One electron on the bare nuclei of C₃H₂FN (SMILES N#C/C=C/F)

The 7 nuclei of C₃H₂FN are fixed by this idealized Z-matrix, in bohr and degrees:
N1
C2 N1 2.2
C3 C2 2.7 N1 180
C4 C3 2.5 C2 122
F5 C4 2.55 C3 121 C2 180
H6 C3 2.05 C2 118 C4 180
H7 C4 2.05 C3 128 C2 0
One nonrelativistic electron in ℝ³ has H = −½Δ − Σ Zᵢ/rᵢ in atomic units. We enclose the deepest levels of this ion, C₃H₂FN³⁵⁺.

Bounds are rounded outwards (lower ones down, upper ones up). Percentages come from the printed numbers.

Near a nucleus Z, the other 6 attract by Φ + U₁ + U₂ + …, where the multipole Uₗ has the angular mean square (Mₗrˡ)²/(2l+1), so M₁ is the field. Its 1s level should be near e = −Z²/2 − Φ. Distances are shown rounded, but all sums use them unrounded.
N1: Φ = 6/2.2 + 6/4.9 + 6/6.58 + 9/9.02 + 1/6.14 + 1/6.85 ≈ 6.171, so e ≈ −30.671. The fields, 1.2 from C2, 0.25 from C3, 0.14 from C4, 0.11 from F5 and 2 more, combine to M₁ = 1.77; M₂ = 0.649 and M₃ = 0.271.
C2: Φ = 7/2.2 + 6/2.7 + 6/4.55 + 9/6.89 + 1/4.09 + 1/5.24 ≈ 8.464, so e ≈ −26.464. The fields, 1.4 from N1, 0.82 from C3, 0.29 from C4, 0.19 from F5 and 2 more, combine to M₁ = 0.222; M₂ = 1.04 and M₃ = 0.177.
C3: Φ = 7/4.9 + 6/2.7 + 6/2.5 + 9/4.40 + 1/2.05 + 1/4.09 ≈ 8.830, so e ≈ −26.830. The fields, 0.96 from C4, 0.82 from C2, 0.47 from F5, 0.29 from N1 and 2 more, combine to M₁ = 0.886; M₂ = 0.594 and M₃ = 0.272.
C4: Φ = 7/6.58 + 6/4.55 + 6/2.5 + 9/2.55 + 1/3.95 + 1/2.05 ≈ 9.054, so e ≈ −27.054. The fields, 1.4 from F5, 0.96 from C3, 0.29 from C2, 0.24 from H7 and 2 more, combine to M₁ = 0.945; M₂ = 0.697 and M₃ = 0.340.
F5: Φ = 7/9.02 + 6/6.89 + 6/4.40 + 6/2.55 + 1/4.86 + 1/3.80 ≈ 5.834, so e ≈ −46.334. The fields, 0.92 from C4, 0.31 from C3, 0.13 from C2, 0.086 from N1 and 2 more, combine to M₁ = 1.50; M₂ = 0.448 and M₃ = 0.152.

Cutting space into disjoint balls and their exterior, with Neumann conditions, lowers every level. For a nucleus alone in a ball of radius d, the slopes of hydrogen's regular s and p solutions at Zd give floors, in units of Z²: F (d = 1.2) has its first two levels above −0.501×81 and −0.136×81; N (d = 0.8) has its first two levels above −0.503×49 and −0.181×49; C (d = 0.9) has its first two levels above −0.504×36 and −0.183×36; H (d = 0.6) has no level under −2.557. In F5's ball the others attract by at most Σ Z/(distance − 1.2) ≈ 7/7.82 + 6/5.69 + 6/3.20 + 6/1.35 + 1/3.66 + 1/2.60, which rounds up to 9.0. The exterior's potential is harmonic, so it is lowest on some ball's surface. For each ball, here are that attraction, the floors under its first two levels, and the floor under the potential on its surface.
ball | others | first | second | surface
N1 | 8.3 | −33.0 | −17.2 | −17.1
C2 | 12.5 | −30.7 | −19.1 | −19.2
C3 | 12.6 | −30.8 | −19.2 | −19.3
C4 | 13.3 | −31.5 | −19.9 | −20.0
F5 | 9.0 | −49.6 | −20.1 | −16.5
H6 (the worst H) | 11.3 | −13.9 | – | −13.0
So at most 5 levels lie under ρ = −20.1, set by F5's second level, and the ground energy is at least −49.6, against −648 for the united atom.

With that count, Temple's lower bound lies about σ²/(−20.1 − e) under the energy of a trial function with variance σ². A plain 1s has σ² ≈ M₁²/Z² + 9M₂²/2Z⁴ + 45M₃²/Z⁶. The factor 1 + Σ Uₗ(1/(lZ²) + r/((l+1)Z)), over l ≤ L, cancels those multipoles and gains about 9M₁²/4Z⁴ + 15M₂²/2Z⁶ + 525M₃²/8Z⁸.
N1: σ² ≈ 1.77²/49 + 0.649²/534 + 0.271²/2614 ≈ 0.065, and with every remainder bounded it is at most 0.066, costing 0.066/10.6 = 0.0062. Polarizing gains 0.0029 + 2.7×10⁻⁵ + 8.4×10⁻⁷, and leaves σ² ≤ 0.0013, 0.00013, 8.4×10⁻⁵ for L = 1, 2, 3.
C2: σ² ≈ 0.222²/36 + 1.04²/288 + 0.177²/1037 ≈ 0.0052, and with every remainder bounded it is at most 0.0054, costing 0.0054/6.36 = 0.00085. Polarizing gains 8.6×10⁻⁵ + 0.00017 + 1.2×10⁻⁶, and leaves σ² ≤ 0.0040, 9.0×10⁻⁵, 4.8×10⁻⁵ for L = 1, 2, 3.
C3: σ² ≈ 0.886²/36 + 0.594²/288 + 0.272²/1037 ≈ 0.023, and with every remainder bounded it is at most 0.024, costing 0.024/6.73 = 0.0036. Polarizing gains 0.0014 + 5.7×10⁻⁵ + 2.9×10⁻⁶, and leaves σ² ≤ 0.0015, 0.00013, 3.1×10⁻⁵ for L = 1, 2, 3.
C4: σ² ≈ 0.945²/36 + 0.697²/288 + 0.340²/1037 ≈ 0.027, and with every remainder bounded it is at most 0.027, costing 0.027/6.95 = 0.0039. Polarizing gains 0.0016 + 7.8×10⁻⁵ + 4.5×10⁻⁶, and leaves σ² ≤ 0.0020, 0.00020, 4.4×10⁻⁵ for L = 1, 2, 3.
F5: σ² ≈ 1.50²/81 + 0.448²/1458 + 0.152²/11810 ≈ 0.028, and with every remainder bounded it is at most 0.028, costing 0.028/26.2 = 0.0011. Polarizing gains 0.00077 + 2.8×10⁻⁶ + 3.5×10⁻⁸, and leaves σ² ≤ 0.00018, 7.3×10⁻⁶, 4.7×10⁻⁶ for L = 1, 2, 3.

Lehmann's method treats the 5 functions together: if (H−λ)(H−ρ) is negative on the span of m of them, m levels lie between λ and ρ. Terms between sites are bounded by Cauchy–Schwarz. This and Ritz's upper bounds take 0.5 s of interval arithmetic. The table has each level's enclosure without polarization, its widths before rounding as L grows, and the best enclosure.
level | near | L=0 | widths at L=1, 2, 3 | best | width/Φ
1 | F5 | [−46.3348, −46.3336] | 7×10⁻⁶, 3×10⁻⁷, 2×10⁻⁷ | [−46.3344175, −46.3344173] | 3×10⁻⁶%
2 | N1 | [−30.6776, −30.6713] | 0.0001, 1×10⁻⁵, 7×10⁻⁶ | [−30.674372, −30.674364] | 0.0001%
3 | C4 | [−27.0580, −27.0540] | 0.0003, 4×10⁻⁵, 2×10⁻⁵ | [−27.05568, −27.05565] | 0.0003%
4 | C3 | [−26.8340, −26.8304] | 0.0002, 3×10⁻⁵, 1×10⁻⁵ | [−26.83189, −26.83187] | 0.0002%
5 | C2 | [−26.46502, −26.46417] | 0.0006, 2×10⁻⁵, 1×10⁻⁵ | [−26.46445, −26.46443] | 0.0002%

The C levels spread over at least 0.591, from C4 up to C2. To more digits N1's e is in [−30.6713723, −30.6713722], so level 2 lies between 0.00299 and 0.00300 below it. The balls' −49.6 was 7.0% too low.